Sturmian bounds for Li₂He₂H₃¹²⁺ as a piece of the square lattice

Nuclei 1–7, of charges 3, 1, 2, 1, 2, 1, 3, are fixed in the xy plane at (0,0), (1,0), (2,0), (2,1), (2,2), (3,2) and (4,2), in units of 0.6. An electron in ℝ³, at distances r₁, …, r₇ from them, has H = −½Δ − 3/r₁ − 1/r₂ − 2/r₃ − 1/r₄ − 2/r₅ − 1/r₆ − 3/r₇ in atomic units. We enclose its ground energy E.

Bounds are rounded outwards (lower ones down, upper ones up), and the ratios Mv/v up for E's lower bound and down for its upper one. Gaps and percentages of −E come from the printed bounds.

The point group C₂h makes the sites within {1,7}, {2,6} and {3,5} equivalent. The table gives the distances Rᵢⱼ, the potential of the other charges Zⱼ, and ⟨H⟩ (rounded up) in each nucleus's own 1s orbital. Distances, overlaps and matrices are shown rounded, but used unrounded.
site | to 1 | to 2 | to 3 | to 4 | to 5 | to 6 | to 7 | Σ Zⱼ/Rᵢⱼ | 1s energy
1 | 0 | 0.6 | 1.2 | 1.34 | 1.70 | 2.16 | 2.68 | 6.84 | −11.2
2 | 0.6 | 0 | 0.6 | 0.849 | 1.34 | 1.70 | 2.16 | 13.0 | −8.71
3 | 1.2 | 0.6 | 0 | 0.6 | 1.2 | 1.34 | 1.70 | 10.0 | −11.2
4 | 1.34 | 0.849 | 0.6 | 0 | 0.6 | 0.849 | 1.34 | 13.5 | −9.26
Site 3 gives E ≤ −11.2, and merging all 13 units of charge gives E ≥ −84.5.

In the inner product of −½Δ + k²/2, k/rᵢ = Σₙ Pᵢₙ/n, where Pᵢₙ projects on the n² Sturmians of shell n about site i (hydrogen orbitals, all with exponent k). So H ≥ −k²/2 exactly when K = Σ ZᵢPᵢₙ/n is at most k (Birman–Schwinger). Past shell N, replacing 1/n by 1/(N+1) raises K and gives a lower bound on E, while replacing it by 0 gives an upper bound. As Σₙ Pᵢₙ = 1, either leaves a finite matrix.

For N = 1, K ≤ 6.5 + ½Σ ZᵢPᵢ₁, and that sum's nonzero eigenvalues are those of Mᵢⱼ = S(Rᵢⱼ)Zⱼ, with the overlap S(R) = (1+kR)e^(−kR). For a positive v, the top one lies between the least and greatest (Mv)ᵢ/vᵢ (Collatz–Wielandt). At k = 8.1, S(0.6) = 0.045, S(0.849) = 0.0082, S(1.2) = 0.00064 and the rest are under 0.0005. Here are M, with its columns summed over equivalent sites, and a v:
M | 1,7 | 2,6 | 3,5 | 4 | v | Mv/v
1 | 3.000 | 0.045 | 0.001 | <0.001 | 1 | 3.047
2 | 0.136 | 1.000 | 0.091 | 0.008 | 1 | 1.236
3 | 0.002 | 0.046 | 2.001 | 0.045 | 1 | 2.095
4 | 0.001 | 0.016 | 0.182 | 1 | 1 | 1.200
So K ≤ 6.5 + 3.047/2 ≤ 8.1, and E ≥ −32.805.
For the upper bound, K ≥ Σ ZᵢPᵢ₁. At k = 3.4, S(0.6) = 0.395, S(0.849) = 0.217, S(1.2) = 0.086, S(1.34) = 0.058, S(1.70) = 0.021, S(2.16) = 0.0053 and S(2.68) = 0.0011. Here are M, with its columns summed over equivalent sites, and a v:
M | 1,7 | 2,6 | 3,5 | 4 | v | Mv/v
1 | 3.003 | 0.401 | 0.214 | 0.058 | 3 | 3.451
2 | 1.202 | 1.021 | 0.907 | 0.217 | 2 | 3.947
3 | 0.321 | 0.453 | 2.172 | 0.395 | 2 | 3.501
4 | 0.349 | 0.434 | 1.581 | 1 | 2 | 3.537
So K reaches 3.451 ≥ 3.4, and E ≤ −5.78.

More shells, with k tuned, give these bounds in interval arithmetic. Only functions invariant under C₂h are needed, as the ground state is positive.
N | functions | tail 13/(N+1) | lower | upper | gap/(−E) | time
1 | 4 | 13/2 | −32.1 | −6.0 | 201% | 30 ms
2 | 14 | 13/3 | −20.3 | −8.1 | 94% | 30 ms
3 | 36 | 13/4 | −15.9 | −10.0 | 45% | 30 ms
4 | 70 | 13/5 | −14.1 | −11.4 | 21% | 40 ms
6 | 196 | 13/7 | −13.19 | −12.67 | 4.0% | 80 ms
8 | 420 | 13/9 | −13.07 | −12.89 | 1.4% | 0.2 s
12 | 1274 | 1 | −13.025 | −12.978 | 0.36% | 1.8 s
14 | 1960 | 13/15 | −13.019 | −12.988 | 0.24% | 4.2 s
From N = 8 to 14 the gap falls like N^−3.1. The upper bound passes site 3's −11.2 by N = 4. An uncertified Ritz calculation in 337 Gaussians gives −13.007.

A cut only misprices the weight beyond it. Here, uncertified, are the N = 14 trial state's weights ⟨Pᵢₙ⟩ in percent, the Gaussians' ⟨1/rᵢ⟩ = −∂E/∂Zᵢ, and the same derivative of the N = 2 lower bound.
site | n=1 | 2 | 3 | 4 | 5 | 6 | n>6 | ⟨1/rᵢ⟩ | at N=2
1 | 7.2 | 8.5 | 14.8 | 20.9 | 20.0 | 12.8 | 15.8 | 0.941 | 4.12
2 | 14.7 | 23.0 | 23.4 | 16.3 | 10.4 | 5.9 | 6.3 | 1.31 | 2.20
3 | 20.2 | 27.1 | 23.3 | 15.4 | 7.8 | 2.5 | 3.7 | 1.49 | 2.07
4 | 30.3 | 35.5 | 21.0 | 6.4 | 3.4 | 0.9 | 2.5 | 1.79 | 2.07
So ⟨−½Δ⟩ ≈ −13.01 + 6×0.941 + 2×1.31 + 4×1.49 + 1.79 ≈ 3.0. Cutting only some sites from 8 shells to 2 drops the lower bound from −13.07 to −15.43 for {1,7} (18% of −E), −14.34 for {3,5} (9.8%), −13.48 for {2,6} (3.2%) and −13.18 for {4} (0.85%).

Multiplying every length by t, at N = 8, with the nuclear repulsion U ≥ 60.26/t:
t | E | gap/(−E) | E + U at least
0.25 | [−34.325, −34.276] | 0.14% | 206
0.5 | [−21.779, −21.706] | 0.34% | 98.7
0.75 | [−16.23, −16.11] | 0.74% | 64.1
1 | [−13.07, −12.89] | 1.4% | 47.1
1.25 | [−11.09, −10.78] | 2.9% | 37.1
1.5 | [−9.96, −9.28] | 7.3% | 30.2
2 | [−9.12, −7.26] | 26% | 21.0
E rises with t (Lieb–Simon), so each row's lower bound holds out to the next, starting from −84.5 at t = 0. That keeps E + U above Li²⁺'s −4.5 for all t ≤ 2.